# A lower bound from sets of anticommuting Pauli strings: 6 electrons in 4 orbitals of Ni(CO)₂H₂

Ni(CO)₂H₂, tetrahedral at the metal. Its heavy atoms lie in the xz plane. Bond lengths in Å: Ni–H6 1.52. We keep 6 electrons in 4 atom-centred combinations of RHF/def2-SVP orbitals, and freeze the other 52. They are 1 = dxy(Ni), 2 = d(Ni), 3 = sd(Ni→H6), 4 = s(H6). Only the Coulomb integrals (pp|qq) are kept, and the mean field of the others is included in h. Off-diagonal elements of h that are smaller than 20 millihartree are dropped.

H = Σ h_pq E_pq + ½ Σ (pq|rs) (E_pq E_rs − δ_qr E_ps), where E_pq = a†_p↑ a_q↑ + a†_p↓ a_q↓. It is defined by these rounded integrals, in units of 10 millihartree, with h_pq = h_qp and (pq|rs) = (qp|rs) = (rs|pq). Any others are zero.
h11 = −415, h22 = −396, h33 = −293, h44 = −218, h24 = 2, h34 = −19
(11|11) = 97, (11|22) = 86, (11|33) = 63, (11|44) = 33, (22|22) = 86, (22|33) = 60, (22|44) = 32, (33|33) = 50, (33|44) = 32, (44|44) = 63

Proved bounds are rounded outwards, and the gaps between them come from the printed numbers. Means, estimates and other approximate numbers below are rounded one at a time, so a list of them can miss its exact total in the last digit, and one that shows as zero may just be small. The bounds and gains that are used to compare choices come from unrounded coefficients, so a proof with rounded ones can differ from them. Choices that are combined are tuned again together, so their gains do not simply add.

The aim is to bound the lowest energy E with three up and three down electrons from below, mainly by using which terms of H anticommute.

## Pauli strings

Give each spin orbital a qubit, and write a string as its 4 up qubits, a dot and its 4 down qubits. The Jordan–Wigner mapping turns an occupation into (1 − Z)/2, and a hop a†_p a_q + a†_q a_p into (XZ…ZX + YZ…ZY)/2, running from p to q. With fixed numbers of up and down electrons, exchanging X and Y in a half that has an even number of each, as all of ours do, leaves a string's mean unchanged, and so does exchanging the two halves, in a ground state that is even or odd under reversing all spins. So we may add up the coefficients of such equivalent strings, and later use whichever of them is convenient. Then E is the mean, in that ground state, of
−942 + 184.5 ZIII·IIII + 175 IZII·IIII + 113 IIZI·IIII + 89.5 IIIZ·IIII + 43 ZZII·IIII + 31.5 ZIZI·IIII + 16.5 ZIIZ·IIII + 24.25 ZIII·ZIII + 43 ZIII·IZII + 31.5 ZIII·IIZI + 16.5 ZIII·IIIZ + 30 IZZI·IIII + 16 IZIZ·IIII + 21.5 IZII·IZII + 30 IZII·IIZI + 16 IZII·IIIZ + 16 IIZZ·IIII + 12.5 IIZI·IIZI + 16 IIZI·IIIZ + 15.75 IIIZ·IIIZ + 4 IXZX·IIII − 38 IIXX·IIII

Each string P has P² = 1, so 1 ± P = (1 ± P)²/2 is a square. Bounding every string by itself gives E ≥ −942 − 984 = −1926.

## A trial state

H is small enough to diagonalize numerically, so we use the ground state and its energy to choose a short trial state, allowing up to nine configurations and 36 determinants in all. For an upper bound, mix these configurations, where |22↑↓⟩ means a†_1↑ a†_1↓ a†_2↑ a†_2↓ a†_3↑ a†_4↓ acting on the vacuum, and so on:
φ1 = |2202⟩
φ2 = |22↑↓⟩ − |22↓↑⟩
φ3 = |2220⟩
The determinant |2202⟩ has the energy −2·415 − 2·396 − 2·218 + 97 + 86 + 63 + 4·86 + 4·33 + 4·32 = −1208. By the Slater–Condon rules, the lower triangle of ⟨φi|H + 1208|φj⟩ is
φ1: 0
φ2: −38, 20
φ3: 0, −38, 69
Take ψ = 10 φ1 + 7 φ2 + 3 φ3. Then ⟨ψ|H + 1208|ψ⟩ = −5315 and ⟨ψ|ψ⟩ = 207, so E ≤ −1208 − 5315/207 ≤ −1233.67.

## Using the numbers of electrons

A term c P wastes |c| + c ⟨P⟩, which we work out, like the later slacks and sums of squares, from unrounded means. In ψ, the strings with only Z waste about 683.7, and the others waste 8.6. But the numbers of electrons are fixed, so
M↑ = 2 + ZIII·IIII + IZII·IIII + IIZI·IIII + IIIZ·IIII
is zero. So we can add ½ (M B + B M) for any B, which is the product M B without the pairs of strings that anticommute. Each string in B adds its coefficient to all its products with a single Z, so it can reduce several of them at once. We can also subtract a product (1 ± P)(1 ± P′) of commuting strings, which is a square, and wastes little if one factor nearly vanishes in ψ. We let B have a constant, each single Z and each hop with a nonzero (pq|rr), and allow every product in which P and P′ are single Z, or are ZZ that share a Z. We expect good multiples to cancel the strings whose signs are wrong for ψ, and to leave large ones with the right sign, as the next step will need those. To find the multiples, we don't use ψ, but look ahead, and tune them for a high bound together with sets of anticommuting strings of any size, with a small penalty on the products. We keep those multiples throughout, though others may suit single strings or pairs better. With multiples that were tuned numerically, together with anticommuting sets, adding
M↑ (−78.75 − 22.25 ZIII·IIII − 20.75 IZII·IIII − 9.25 IIZI·IIII + 0.25 IIIZ·IIII − 23 IIII·ZIII − 21.5 IIII·IZII − 8.5 IIII·IIZI − 5.5 IIII·IIIZ)
and subtracting
1.25(1 + ZIII·IIII)(1 + IIII·ZIII) + 0.5(1 − IIZI·IIII)(1 − IIII·IIZI) + 5.5(1 − ZIIZ·IIII)(1 − ZIII·IIIZ) + 4.5(1 − IZIZ·IIII)(1 − IZII·IIIZ) + 2(1 + IIZZ·IIII)(1 + IIZI·IIZI)
leaves the constant −1165.25 and these strings.

| string | coefficient | mean in ψ |
| --- | --- | --- |
| ZIII·IIII | 12.75 | −1.00 |
| IZII·IIII | 11.75 | −1.00 |
| IIZI·IIII | −0.25 | 0.44 |
| IIIZ·IIII | 0.25 | −0.44 |
| ZIII·IZII | −1.5 | 1.00 |
| ZIII·IIIZ | −6.5 | 0.44 |
| IZII·IIIZ | −6.5 | 0.44 |
| IIZZ·IIII | 5 | −1.00 |
| IIZI·IIZI | 1.5 | 0.05 |
| IIIZ·IIIZ | 0.25 | 0.05 |
| IXZX·IIII | 4 | 0.00 |
| IIXX·IIII | −38 | 0.88 |

The products waste about 1.8. Now the strings with only Z waste about 9.4 and the others 8.6, and bounding each by itself gives E ≥ −1165.25 − 88.25 = −1253.5.

## Pairs of anticommuting strings

Two strings anticommute when the number of places at which they have different letters, neither of them I, is odd. If all the strings in A = Σ c P anticommute with each other, their cross terms cancel and A² = Σ c². So for any r ≥ √(Σ c²), r + A ≥ (r + A)²/2r ≥ 0, and the whole set costs r in place of Σ |c|. We take r to be that root, rounded up. A small term x that joins a large term z then adds only about x²/2z. So we expect a string whose mean is small to do best with a partner that is large and already has the right sign. A large string can be divided among several sets, and it is best divided in proportion to the sizes of its partners.

Searching numerically through the 14 inequivalent pairs for the best bound, and then dropping any that add little, gives these.

| set | r | slack in ψ |
| --- | --- | --- |
| 11.75 IZII·IIII + 2.8 IXZX·IIII | 12.08 | 0.33 |
| 5 IIZZ·IIII + 1.2 IXZX·IIII | 5.15 | 0.15 |
| 0.25 IIIZ·IIII − 0.6 IIXX·IIII | 0.65 | 0.01 |
| 1.5 IIZI·IIZI − 3.8 IIXX·IIII | 4.09 | 0.83 |
| 0.25 IIIZ·IIIZ − 0.6 IIXX·IIII | 0.65 | 0.14 |
| −6.5 ZIII·IIIZ − 16.5 IIII·IIXX | 17.74 | 0.38 |
| −6.5 IZII·IIIZ − 16.5 IIII·IIXX | 17.74 | 0.38 |

That leaves, outside any set,
12.75 ZIII·IIII − 0.25 IIZI·IIII − 1.5 ZIII·IZII
whose sizes add up to 14.5, with a slack of about 0.14 in ψ.
Hence E ≥ −1165.25 − 12.08 − 5.15 − 0.65 − 4.09 − 0.65 − 17.74 − 17.74 − 14.5 = −1237.85.

Repeating the numerical search, with sets of any size, and rounding the shares gives a bound of about −1237.55 (computed, not proved). That closes no more than about a tenth of the gap to the upper bound, so we keep the pairs.

## Result

So −1237.85 ≤ E ≤ −1233.67 is proved for this Hamiltonian. The window is 4.18 wide (about 42 millihartree). Diagonalizing in floating point gives E ≈ −1233.76, which isn't part of the proof.

# The same method for 4 electrons in 3 orbitals of the acetaldehyde enolate with its C2–H6 bond stretched to 2.90 Å

The acetaldehyde enolate (C₂H₃O⁻, SMILES C=C[O-], with its heavy atoms numbered from the left), with its C2–H6 bond stretched from 1.14 to 2.90 Å. Bond lengths in Å: C2–O 1.26. We keep 4 electrons in 3 localized RHF/cc-pVDZ orbitals, and freeze the other 20. Filled in the mean field: 1 = π(C2–O), 2 = s(H6). Empty: 3 = σ*(O–C2–H6). Only the repulsion integrals that round to at least 20 millihartree in size are kept, and the mean field of the others is included in h.

H = Σ h_pq E_pq + ½ Σ (pq|rs) (E_pq E_rs − δ_qr E_ps), where E_pq = a†_p↑ a_q↑ + a†_p↓ a_q↓. It is defined by these rounded integrals, in units of 10 millihartree, with h_pq = h_qp and (pq|rs) = (qp|rs) = (rs|pq). Any others are zero.
h11 = −135, h22 = −88, h33 = −92, h12 = 4, h13 = 4, h23 = 7
(11|11) = 61, (11|22) = 19, (11|33) = 47, (22|22) = 43, (22|33) = 27, (33|33) = 51
(13|13) = 13, (23|23) = 7
(11|13) = −11, (11|23) = −9, (22|13) = 3, (22|23) = 8, (33|12) = −2, (33|13) = 3, (33|23) = −8
(12|13) = −3

The aim is to bound the lowest energy E with two up and two down electrons from below, mainly by using which terms of H anticommute.

## Pauli strings

Give each spin orbital a qubit, and write a string as its 3 up qubits, a dot and its 3 down qubits. With fixed numbers of up and down electrons, exchanging X and Y in a half that has an even number of each, as all of ours do, leaves a string's mean unchanged, and so does exchanging the two halves, in a ground state that is even or odd under reversing all spins. So we may add up the coefficients of such equivalent strings, and later use whichever of them is convenient. Then E is the mean, in that ground state, of
−193.25 + 45 ZII·III + 24 IZI·III + 2.5 IIZ·III + 9.5 ZZI·III + 17 ZIZ·III + 15.25 ZII·ZII + 9.5 ZII·IZI + 23.5 ZII·IIZ + 10 IZZ·III + 10.75 IZI·IZI + 13.5 IZI·IIZ + 12.75 IIZ·IIZ + 4 XXI·III + 2 XXZ·III + 2 XXI·IIZ − 3 XIX·III + 6 XZX·III + 11 XZX·ZII − 3 XZX·IZI − 3 XZX·IIZ − IXX·III + 6 ZXX·III + 9 IXX·ZII − 8 IXX·IZI + 8 IXX·IIZ − 6 XXI·XZX + 13 XZX·XZX + 7 IXX·IXX

Bounding every string by itself gives E ≥ −193.25 − 285.25 = −478.5.

## A trial state

H is small enough to diagonalize numerically, so we use the ground state and its energy to choose a short trial state, allowing up to nine configurations and 36 determinants in all. For an upper bound, mix these configurations, where |↑2↓⟩ means a†_1↑ a†_2↑ a†_2↓ a†_3↓ acting on the vacuum, and so on:
φ1 = |220⟩
φ2 = |022⟩
φ3 = |202⟩
φ4 = |↑2↓⟩ − |↓2↑⟩
The determinant |220⟩ has the energy −2·135 − 2·88 + 61 + 43 + 4·19 = −266. By the Slater–Condon rules, the lower triangle of ⟨φi|H + 266|φj⟩ is
φ1: 0
φ2: 13, 94
φ3: 7, 0, 86
φ4: −2, 26, 0, 102
Take ψ = 20 φ1 − 3 φ2 − 2 φ3 + φ4. Then ⟨ψ|H + 266|ψ⟩ = −1064 and ⟨ψ|ψ⟩ = 415, so E ≤ −266 − 1064/415 ≤ −268.56.

## Using the numbers of electrons

A term c P wastes |c| + c ⟨P⟩, which we work out, like the later slacks and sums of squares, from unrounded means. In ψ, the strings with only Z waste about 123.6, and the others waste 86.4. But the numbers of electrons are fixed, so
M↑ = 1 + ZII·III + IZI·III + IIZ·III
is zero. So we can add ½ (M B + B M) for any B, which is the product M B without the pairs of strings that anticommute. With multiples that were tuned numerically, together with anticommuting sets, adding
M↑ (−11 − 8 ZII·III − 2.25 IZI·III − 3.5 IIZ·III − 15.25 III·ZII − 10.75 III·IZI − 2.75 III·IIZ − 2 XXI·III − 4.25 IXX·III + 1.75 III·XZX + 5.25 III·IXX)
and subtracting
7(1 − IIZ·III)(1 − III·IIZ) + 5.5(1 + ZIZ·III)(1 + ZII·IIZ)
leaves the constant −230.5 and these strings.

| string | coefficient | mean in ψ |
| --- | --- | --- |
| ZII·III | 10.75 | −0.95 |
| IIZ·III | −0.75 | 0.93 |
| ZZI·III | −0.75 | 0.93 |
| ZII·IZI | −16.5 | 0.93 |
| IZZ·III | 4.25 | −0.95 |
| IIZ·IIZ | −2.5 | 0.99 |
| XXI·III | 2 | 0.00 |
| XXI·IIZ | 2 | 0.00 |
| XIX·III | −3 | −0.08 |
| XZX·III | 7.75 | 0.08 |
| XZX·ZII | 12.75 | −0.11 |
| XZX·IZI | −1.25 | −0.08 |
| XZX·IIZ | −1.25 | 0.11 |
| ZXX·III | 1.75 | 0.00 |
| IXX·ZII | 14.25 | 0.00 |
| IXX·IZI | −2.75 | 0.00 |
| IXX·IIZ | 13.25 | 0.00 |
| XXI·XZX | −6 | 0.00 |
| XZX·XZX | 13 | −0.28 |
| IXX·IXX | 7 | −0.19 |

The products waste about 1.1. Now the strings with only Z waste about 2.0 and the others 82.4, and bounding each by itself gives E ≥ −230.5 − 123.5 = −354.

## Pairs of anticommuting strings

Searching numerically through the 146 inequivalent pairs for the best bound, and then dropping any that add little, gives these.

| set | r | slack in ψ |
| --- | --- | --- |
| −1.8 ZII·IZI + 2 XXI·III | 2.7 | 1.02 |
| −1.8 ZII·IZI + 2 XXI·IIZ | 2.7 | 1.02 |
| −2.8 ZII·IZI − 3 YIY·III | 4.11 | 1.74 |
| −7.2 ZII·IZI + 7.75 XZX·III | 10.58 | 4.50 |
| 10.75 ZII·III + 11.65 XZX·ZII | 15.86 | 4.34 |
| −ZII·IZI + 1.1 XZX·ZII | 1.49 | 0.44 |
| −1.2 ZII·IZI − 1.25 XZX·IZI | 1.74 | 0.72 |
| −2.75 IYY·IZI + 2.8 ZII·IXX | 3.93 | 3.93 |
| 1.75 ZXX·III + 1.8 IIZ·IXX | 2.52 | 2.52 |
| 11.45 IYY·ZII + 11.45 IIZ·IXX | 16.2 | 16.20 |
| −2.5 IIZ·IIZ − 2.6 YYI·XZX | 3.61 | 1.13 |
| −1.7 YYI·XZX − 1.7 XZX·XXI | 2.41 | 2.41 |
| 4.25 IZZ·III + 4.6 XZX·XZX | 6.27 | 0.92 |
| −0.7 ZII·IZI + 0.8 XZX·YZY | 1.07 | 0.19 |
| 7.6 XZX·XZX + 7 IXX·IYY | 10.34 | 6.83 |

That leaves, outside any set,
−0.75 IIZ·III − 0.75 ZZI·III − 1.25 XZX·IIZ
whose sizes add up to 2.75, with a slack of about 1.21 in ψ.
Hence E ≥ −230.5 − 2.7 − 2.7 − 4.11 − 10.58 − 15.86 − 1.49 − 1.74 − 3.93 − 2.52 − 16.2 − 3.61 − 2.41 − 6.27 − 1.07 − 10.34 − 2.75 = −318.78.

## Larger sets

The same square shows that the means of anticommuting strings obey the uncertainty relation Σ ⟨P⟩² ≤ 1. The bound above, with its best shares, would be reached if each string had the mean −c/r of its set, or ±1 outside any set. A larger set can help only if those means break the relation. Repeat the numerical search, with sets of any size. Its result includes eight larger sets. The table has the three with the largest r, and for comparison four random sets, cut to their three largest strings. The last column is what each would add alone to the pairs' bound (computed, not proved).

| source | strings | means that reach the bound | their sum of squares | the same sum in ψ | gain |
| --- | --- | --- | --- | --- | --- |
| the search | ZII·IZI, XZX·ZII, III·XXI, ZII·IYY, YYI·XZX, YZY·XZX | 0.68, −0.74, −0.74, −0.71, 0.71, −0.74 | 3.08 | 0.96 | 7.6 |
| the search | ZII·III, XXI·IIZ, XZX·ZII, YYI·XZX, XZX·XXI, YZY·XZX | −0.68, −0.74, −0.74, 0.71, 0.71, −0.74 | 3.08 | 1.00 | 7.3 |
| the search | ZII·IZI, XXI·IIZ, XZX·III, IIZ·IXX, XXI·XZX, IXX·IXX | 0.68, −0.74, −0.74, −0.71, 0.71, −0.68 | 3.00 | 0.91 | 8.8 |
| random | XXI·IIZ, III·XIX, III·ZXX | −0.74, 0.74, −0.71 | 1.58 | 0.01 | 0.8 |
| random | XIX·III, IYY·IIZ, IYY·IXX | 0.74, −0.71, −0.68 | 1.50 | 0.04 | 1.1 |
| random | IXX·ZII, ZII·XZX, IIZ·IXX | −0.71, −0.74, −0.71 | 1.54 | 0.01 | 3.1 |
| random | IYY·IIZ, YYI·XZX, IXX·IYY | −0.71, 0.71, −0.68 | 1.46 | 0.04 | 1.2 |

In full, that search gives these sets.

| set | r | slack in ψ |
| --- | --- | --- |
| −0.6 IIZ·IIZ + 1.3 XZX·III + 1.75 ZYY·III − 1.25 IIZ·XZX + 1.7 IIZ·IXX | 3.1 | 2.47 |
| −0.6 IIZ·IIZ + 1.4 XZX·III + 1.9 IXX·ZII + ZII·XZX + 1.7 IIZ·IXX − 0.2 XXI·XZX | 3.15 | 2.56 |
| −1.3 IIZ·IIZ − 3 XIX·III + 4.3 IYY·ZII + 2.2 ZII·XZX + 3.7 IIZ·IXX − 0.6 YYI·XZX | 6.94 | 5.65 |
| −7.4 ZII·IZI + 3.95 XZX·ZII + 1.5 III·XXI + 8.05 ZII·IYY − 1.1 YYI·XZX + 5.5 YZY·XZX | 13 | 4.10 |
| 10.75 ZII·III + 0.9 XXI·IIZ + 4 XZX·ZII − YYI·XZX − XZX·XXI + 5.4 YZY·XZX | 12.79 | 0.58 |
| 4.25 IZZ·III + 0.3 XXI·IIZ + 1.6 XZX·ZII − 0.4 YYI·XZX − 0.4 XZX·XXI + 2.1 YZY·XZX | 5.05 | 0.23 |
| −6.6 ZII·IZI + 0.8 XXI·IIZ + 5.05 XZX·III + 6.15 IIZ·IXX − 0.9 XXI·XZX + 5.1 IXX·IXX | 11.6 | 4.88 |
| −2.5 ZII·IZI − 1.25 XZX·IZI + 0.5 III·XXI − 2.75 IZI·IYY − 0.4 XXI·XZX + 1.9 IYY·IYY | 4.41 | 1.81 |

That leaves, outside any set,
−0.75 IIZ·III − 0.75 ZZI·III
whose sizes add up to 1.5, with a slack of about 0.10 in ψ.
Hence E ≥ −230.5 − 3.1 − 3.15 − 6.94 − 13 − 12.79 − 5.05 − 11.6 − 4.41 − 1.5 = −292.04.

## Result

So −292.04 ≤ E ≤ −268.56 is proved for this Hamiltonian. The window is 23.48 wide (about 235 millihartree). Diagonalizing in floating point gives E ≈ −268.64, which isn't part of the proof.

# The same method for one C–O π bond and two lone pairs of isocyanic acid with its N–C bond stretched to 2.30 Å

Isocyanic acid (CHNO, SMILES N=C=O), with its N–C bond stretched from 1.19 to 2.30 Å. Bond lengths in Å: C–O 1.15. We keep 6 electrons in 4 localized RHF/6-31G* orbitals, and freeze the other 16. Filled in the mean field: 1 = π(C–O), 2 = sp(N), 3 = p(N). Empty: 4 = π*(C–O). Only the repulsion integrals that round to at least 30 millihartree in size are kept, and the mean field of the others is included in h.

H = Σ h_pq E_pq + ½ Σ (pq|rs) (E_pq E_rs − δ_qr E_ps), where E_pq = a†_p↑ a_q↑ + a†_p↓ a_q↓. It is defined by these rounded integrals, in units of 10 millihartree, with h_pq = h_qp and (pq|rs) = (qp|rs) = (rs|pq). Any others are zero.
h11 = −195, h22 = −302, h33 = −257, h44 = −157, h13 = −1, h34 = 9
(11|11) = 65, (11|22) = 18, (11|33) = 16, (11|44) = 52, (22|22) = 76, (22|33) = 63, (22|44) = 23, (33|33) = 66, (33|44) = 21, (44|44) = 57
(14|14) = 13, (23|23) = 10
(11|14) = −11, (22|14) = 3, (22|34) = −3, (33|14) = 3, (33|34) = −3, (44|14) = 3

The aim is to bound the lowest energy E with three up and three down electrons from below, mainly by using which terms of H anticommute.

## Pauli strings

Give each spin orbital a qubit, and write a string as its 4 up qubits, a dot and its 4 down qubits. With fixed numbers of up and down electrons, exchanging X and Y in a half that has an even number of each, as all of ours do, leaves a string's mean unchanged, and so does exchanging the two halves, in a ground state that is even or odd under reversing all spins. So we may add up the coefficients of such equivalent strings, and later use whichever of them is convenient. Then E is the mean, in that ground state, of
−663.5 + 83 ZIII·IIII + 165 IZII·IIII + 129 IIZI·IIII + 39 IIIZ·IIII + 9 ZZII·IIII + 8 ZIZI·IIII + 19.5 ZIIZ·IIII + 16.25 ZIII·ZIII + 9 ZIII·IZII + 8 ZIII·IIZI + 26 ZIII·IIIZ + 26.5 IZZI·IIII + 11.5 IZIZ·IIII + 19 IZII·IZII + 31.5 IZII·IIZI + 11.5 IZII·IIIZ + 10.5 IIZZ·IIII + 16.5 IIZI·IIZI + 10.5 IIZI·IIIZ + 14.25 IIIZ·IIIZ − 2 XZXI·IIII − 3 XZIX·IIII − 3 XIZX·IIII + 4 XZZX·IIII + 11 XZZX·ZIII − 3 XZZX·IZII − 3 XZZX·IIZI − 3 XZZX·IIIZ + 9 IIXX·IIII + 3 IZXX·IIII + 3 IIXX·IZII + 3 IIXX·IIZI + 13 XZZX·XZZX + 10 IXXI·IXXI

Bounding every string by itself gives E ≥ −663.5 − 736.5 = −1400.

## A trial state

H is small enough to diagonalize numerically, so we use the ground state and its energy to choose a short trial state, allowing up to nine configurations and 36 determinants in all. For an upper bound, mix these configurations, where |2220⟩ means a†_1↑ a†_1↓ a†_2↑ a†_2↓ a†_3↑ a†_3↓ acting on the vacuum, and so on:
φ1 = |2220⟩
φ2 = |0222⟩
The determinant |2220⟩ has the energy −2·195 − 2·302 − 2·257 + 65 + 76 + 66 + 4·18 + 4·16 + 4·63 − 2·10 = −933. By the Slater–Condon rules, the lower triangle of ⟨φi|H + 933|φj⟩ is
φ1: 0
φ2: 13, 108
Take ψ = 10 φ1 − φ2. Then ⟨ψ|H + 933|ψ⟩ = −152 and ⟨ψ|ψ⟩ = 101, so E ≤ −933 − 152/101 ≤ −934.50.

## Using the numbers of electrons

A term c P wastes |c| + c ⟨P⟩, which we work out, like the later slacks and sums of squares, from unrounded means. In ψ, the strings with only Z waste about 395.1, and the others waste 70.4. But the numbers of electrons are fixed, so
M↑ = 2 + ZIII·IIII + IZII·IIII + IIZI·IIII + IIIZ·IIII
is zero. So we can add ½ (M B + B M) for any B, which is the product M B without the pairs of strings that anticommute. With multiples that were tuned numerically, together with anticommuting sets, adding
M↑ (−56 − 1.75 ZIII·IIII − 13.5 IZII·IIII − 13 IIZI·IIII + 2.5 IIIZ·IIII − 11.75 IIII·ZIII − 17.5 IIII·IZII − 16.5 IIII·IIZI + 6 IIII·IIIZ + 2.5 XZZX·IIII − 4.5 IIII·XZZX)
and subtracting
1.5(1 + IZII·IIII)(1 + IIII·IZII) + 4.5(1 − ZZII·IIII)(1 + ZIII·ZIII) + 20.25(1 + ZIIZ·IIII)(1 + ZIII·IIIZ)
leaves the constant −827.5 and these strings.

| string | coefficient | mean in ψ |
| --- | --- | --- |
| IZII·IIII | 44 | −1.00 |
| IIZI·IIII | 14 | −1.00 |
| ZZII·IIII | −1.75 | 0.98 |
| ZIZI·IIII | −6.75 | 0.98 |
| ZIII·IZII | −15.75 | 0.98 |
| ZIII·IIZI | −20.25 | 0.98 |
| IZIZ·IIII | 0.5 | −0.98 |
| IZII·IIZI | −2.5 | 1.00 |
| XZXI·IIII | −2 | 0.00 |
| XZIX·IIII | −0.5 | 0.00 |
| XIZX·IIII | −0.5 | 0.00 |
| XZZX·ZIII | 6.5 | 0.00 |
| XZZX·IZII | −7.5 | 0.00 |
| XZZX·IIZI | −7.5 | 0.00 |
| XZZX·IIIZ | −7.5 | 0.00 |
| IIXX·IIII | 9 | 0.00 |
| IZXX·IIII | 3 | 0.00 |
| IIXX·IZII | 3 | 0.00 |
| IIXX·IIZI | 3 | 0.00 |
| XZZX·XZZX | 13 | −0.20 |
| IXXI·IXXI | 10 | 0.00 |

The products waste about 0.2. Now the strings with only Z waste about 0.9 and the others 70.4, and bounding each by itself gives E ≥ −827.5 − 178.5 = −1006.

## Pairs of anticommuting strings

Searching numerically through the 128 inequivalent pairs for the best bound, and then dropping any that add little, gives these.

| set | r | slack in ψ |
| --- | --- | --- |
| −2.1 ZIII·IZII − 2 XZXI·IIII | 2.9 | 0.84 |
| −5.8 ZIII·IIZI + 6.5 XZZX·ZIII | 8.72 | 3.03 |
| −6.75 ZIZI·IIII − 7.5 XZZX·IZII | 10.1 | 3.48 |
| −6.75 ZIII·IIZI − 7.5 XZZX·IIZI | 10.1 | 3.48 |
| −1.75 ZZII·IIII − 1.9 XZZX·IIIZ | 2.59 | 0.87 |
| −5 ZIII·IIZI − 5.6 XZZX·IIIZ | 7.51 | 2.61 |
| 10.5 IIZI·IIII + 9 IIYY·IIII | 13.83 | 3.33 |
| 3.5 IIZI·IIII + 3 IIYY·IIZI | 4.61 | 1.11 |
| −2.7 ZIII·IIZI + 3 IZII·IIYY | 4.04 | 1.39 |
| −2.5 IZII·IIZI + 3 IIII·IZYY | 3.91 | 1.41 |
| −13.65 ZIII·IZII + 13 XZZX·XZZX | 18.85 | 2.90 |
| 44 IZII·IIII + 10 IXXI·IXXI | 45.13 | 1.13 |

That leaves, outside any set,
0.5 IZIZ·IIII − 0.5 XZIX·IIII − 0.5 XIZX·IIII
whose sizes add up to 1.5, with a slack of about 1.01 in ψ.
Hence E ≥ −827.5 − 2.9 − 8.72 − 10.1 − 10.1 − 2.59 − 7.51 − 13.83 − 4.61 − 4.04 − 3.91 − 18.85 − 45.13 − 1.5 = −961.29.

## Larger sets

Repeat the numerical search, with sets of any size. Its result includes nine larger sets. The table has the three with the largest r, and for comparison four random sets, cut to their three largest strings. The last column is what each would add alone to the pairs' bound (computed, not proved).

| source | strings | means that reach the bound | their sum of squares | the same sum in ψ | gain |
| --- | --- | --- | --- | --- | --- |
| the search | ZIII·IZII, XZXI·IIII, XZZX·ZIII, XZZX·XZZX | 0.72, 0.69, −0.74, −0.69 | 2.03 | 1.00 | 4.7 |
| the search | IIZI·IIII, XZXI·IIII, IIYY·IIII, IXXI·IXXI | −0.76, 0.69, −0.65, −0.22 | 1.52 | 1.00 | 1.5 |
| the search | ZIII·IIZI, XZZX·IIZI, IIII·XZXI, IIII·IIYY, IXXI·IXXI | 0.67, 0.74, 0.69, −0.65, −0.22 | 1.95 | 0.96 | 3.1 |
| random | IZII·IIZI, IIII·XZXI, IIZI·IIYY | 0.64, 0.69, −0.65 | 1.31 | 1.00 | 0.2 |
| random | XZZX·IIZI, IIXX·IIII, IYYI·IXXI | 0.74, −0.65, −0.22 | 1.03 | 0.00 | 0.0 |
| random | XZZX·IIIZ, IIXX·IIZI, XZZX·XZZX | 0.74, −0.65, −0.69 | 1.45 | 0.04 | 0.8 |
| random | ZIII·XZZX, IIZI·IIXX, XZZX·XZZX | −0.74, −0.65, −0.69 | 1.45 | 0.04 | 0.8 |

In full, that search gives these sets.

| set | r | slack in ψ |
| --- | --- | --- |
| −12.45 ZIII·IZII − 0.6 XZXI·IIII + 6.5 XZZX·ZIII + 6.1 XZZX·XZZX | 15.33 | 1.92 |
| −1.75 ZZII·IIII − 0.1 XZXI·IIII − 0.9 XZZX·IIIZ + 0.9 XZZX·XZZX | 2.17 | 0.28 |
| −6.2 ZIII·IIZI − 0.3 XZXI·IIII − 3.8 XZZX·IIIZ + 3 IIZI·IIXX + 3.4 XZZX·XZZX | 8.58 | 1.83 |
| −4.6 ZIII·IIZI − 2.8 XZZX·IIIZ + 2.2 IIII·IZXX + 2.6 XZZX·XZZX | 6.38 | 1.36 |
| 44 IZII·IIII + 5 IXXI·IXXI | 44.29 | 0.29 |
| −3.3 ZIII·IZII − 0.1 XZXI·IIII − 2.3 XZZX·IZII + 0.5 IXXI·IXXI | 4.06 | 0.83 |
| 14 IIZI·IIII − 0.5 XZXI·IIII + 5.3 IIYY·IIII + 1.8 IXXI·IXXI | 15.09 | 1.09 |
| −6.75 ZIZI·IIII − 5.2 XZZX·IZII + 3 IIXX·IZII + 1.1 IXXI·IXXI | 9.11 | 2.49 |
| −7.85 ZIII·IIZI − 6.2 XZZX·IIZI − 0.4 IIII·XZXI + 3.7 IIII·IIYY + 1.3 IXXI·IXXI | 10.76 | 3.07 |
| −1.6 ZIII·IIZI − 1.3 XZZX·IIZI + 0.8 IIII·IZXX + 0.3 IXXI·IXXI | 2.24 | 0.67 |

That leaves, outside any set,
0.5 IZIZ·IIII − 2.5 IZII·IIZI − 0.5 XZIX·IIII − 0.5 XIZX·IIII
whose sizes add up to 4, with a slack of about 1.01 in ψ.
Hence E ≥ −827.5 − 15.33 − 2.17 − 8.58 − 6.38 − 44.29 − 4.06 − 15.09 − 9.11 − 10.76 − 2.24 − 4 = −949.51.

## Result

So −949.51 ≤ E ≤ −934.50 is proved for this Hamiltonian. The window is 15.01 wide (about 150 millihartree). Diagonalizing in floating point gives E ≈ −934.56, which isn't part of the proof.